Young-diagram inequalities for an SU(5) strip with three sites and one square per cell

For each n ∈ ℤ, the sites aₙ, bₙ and cₙ have five states (colours), P swaps two sites, and

H = Σₙ [2 [P(aₙ, bₙ) + P(cₙ, aₙ₊₁) + P(bₙ, cₙ)] + 3 P(aₙ, aₙ₊₁)].

Bound the ground-state energy per cell, e, in exact rationals.

Bounds are rounded outwards (lower ones down, upper ones up), but values after ≈ are rounded to the nearest. The gap and percentages come from the printed bounds.

Averaged over n, let x = ⟨P(aₙ, bₙ) + P(cₙ, aₙ₊₁)⟩/2, y = ⟨P(aₙ, aₙ₊₁)⟩ and z = ⟨P(bₙ, cₙ)⟩, so that e = 4x + 3y + 2z. A block here is two groups of sites, with one coupling inside each and one between them. The sum P(A) of all swaps in a group equals Σ(column − row) over the boxes of its Young diagram, which has at most five rows and is written by row lengths. The swaps across are P(A; B) = P(A ∪ B) − P(A) − P(B), and α⊗β → γ gives the diagrams of A, B and A ∪ B. A block's lowest level, averaged over its images under the lattice's symmetries, is a linear inequality on the means, and a linear program combines these.

Single bonds give x ≥ −1, y ≥ −1 and z ≥ −1, so e ≥ −4 − 3 − 2 = −9. Such blocks of three, four, five or six gain nothing in x, y and z alone.

Bring in the uncoupled p = ⟨P(aₙ, cₙ) + P(bₙ, aₙ₊₁)⟩/2, which must cancel in the end:
- P(a₁, b₁, c₁, b₂, a₃; a₂) is least for [2111]⊗[1] → [21111], at −9 + 5 = −4, so 2x + 2y + p ≥ −4.
- 2P(a₁, c₁; b₁) − P(a₁, c₁) is least for [11]⊗[1] → [111], at 2(−3 + 1) − (−1) = −3, tied with [2]⊗[1] → [21], so 2x + 2z − p ≥ −3.
Then e = (2x + 2y + p) + (2x + 2z − p) + y ≥ −4 − 3 − 1 = −8. An optimal point is x = −3/4, y = −1, z = −1, p = −1/2.

Bring in the uncoupled q = ⟨P(cₙ, bₙ₊₁)⟩, r = ⟨P(aₙ, bₙ₊₁) + P(cₙ, aₙ₊₂)⟩/2 and t = ⟨P(aₙ, aₙ₊₂)⟩, which must cancel in the end:
- P(a₁, c₁, a₂; b₁, b₂, a₃) is least for [111]⊗[21] → [21111], at −9 + 3 − 0 = −6, tied with [21]⊗[111] → [21111], so 2x + y + z + p + q + 2r + t ≥ −6.
- 4P(a₁, c₁, b₂, a₃; a₂) − P(a₁, c₁, b₂, a₃) is least for [1111]⊗[1] → [11111], at 4(−10 + 6) − (−6) = −10, tied with [211]⊗[1] → [2111], [31]⊗[1] → [311] and [4]⊗[1] → [41], so 8x + 8y − 2p − q − 2r − t ≥ −10.
Then e = (1/5)(2x + y + z + p + q + 2r + t) + (3/5)(2x + 2y + p) + (1/5)(8x + 8y − 2p − q − 2r − t) + (2/5)(2x + 2z − p) + z ≥ −6/5 − 12/5 − 2 − 6/5 − 1 = −39/5 = −7.8. An optimal point is x = −17/20, y = −4/5, z = −1, p = −7/10, q = −1/2, r = −3/10, t = −7/10.

All two-group blocks of up to six among seven consecutive sites (ordered a₁, b₁, c₁, a₂, …), with 12 unknowns, give e ≥ −147/19 ≈ −7.7368 from 6 inequalities, a separate certificate that is not printed. The uncoupled p, q, r and t were picked with hindsight, by trying subsets of the means in this program's certificate.

From above, take products of antisymmetrized blocks. A swap is −1 inside one, and between blocks its mean is the chance of equal colours. Periods of 1, 2, 3 and 4 cells were searched.
- Single sites, repeated every two cells: give colour 1 to a₁, c₁, b₂ and colour 2 to b₁, a₂, c₂. Then x = 0, y = 0 and z = 0, so e ≤ 0.
- Pairs, repeated every four cells: antisymmetrize a₁a₂ in colours {1, 2}, b₁c₁ in colours {3, 4}, b₂c₂ in colours {3, 4}, a₃a₄ in colours {3, 5}, b₃c₃ in colours {1, 2} and b₄c₄ in colours {1, 4}. Then x = (6×0 + 2×1/4)/8 = 1/16, y = (−2×1 + 2×0)/4 = −1/2 and z = −1, so e ≤ −13/4 = −3.25.
- Up to five sites, repeated every four cells: antisymmetrize b₁c₁ in colours {1, 2}, a₂b₂c₂a₃b₃ in a singlet and c₃a₄b₄c₄a₅ in a singlet. Then x = (2×1/5 − 6×1)/8 = −7/10, y = (2×1/5 − 2×1)/4 = −2/5 and z = (−3×1 + 1/5)/4 = −7/10, so e ≤ −27/5 = −5.4.

Numerically, weighted clusters of 7 sites certify e ≥ −7.397 (0.2 s for the best cluster tried), and a matrix-product state of bond dimension 32 certifies e ≤ −6.094 (24 s). The gap between the rational bounds −147/19 (from all two-group blocks) and −27/5 is 2.34, about 30% of the best upper bound's depth below the infinite-temperature energy of 1.8.

The matrix-product state has x = −0.745, y = −0.449, z = −0.884, p = −0.468, q = −0.253, r = 0.057 and t = 0.224 (uncertified).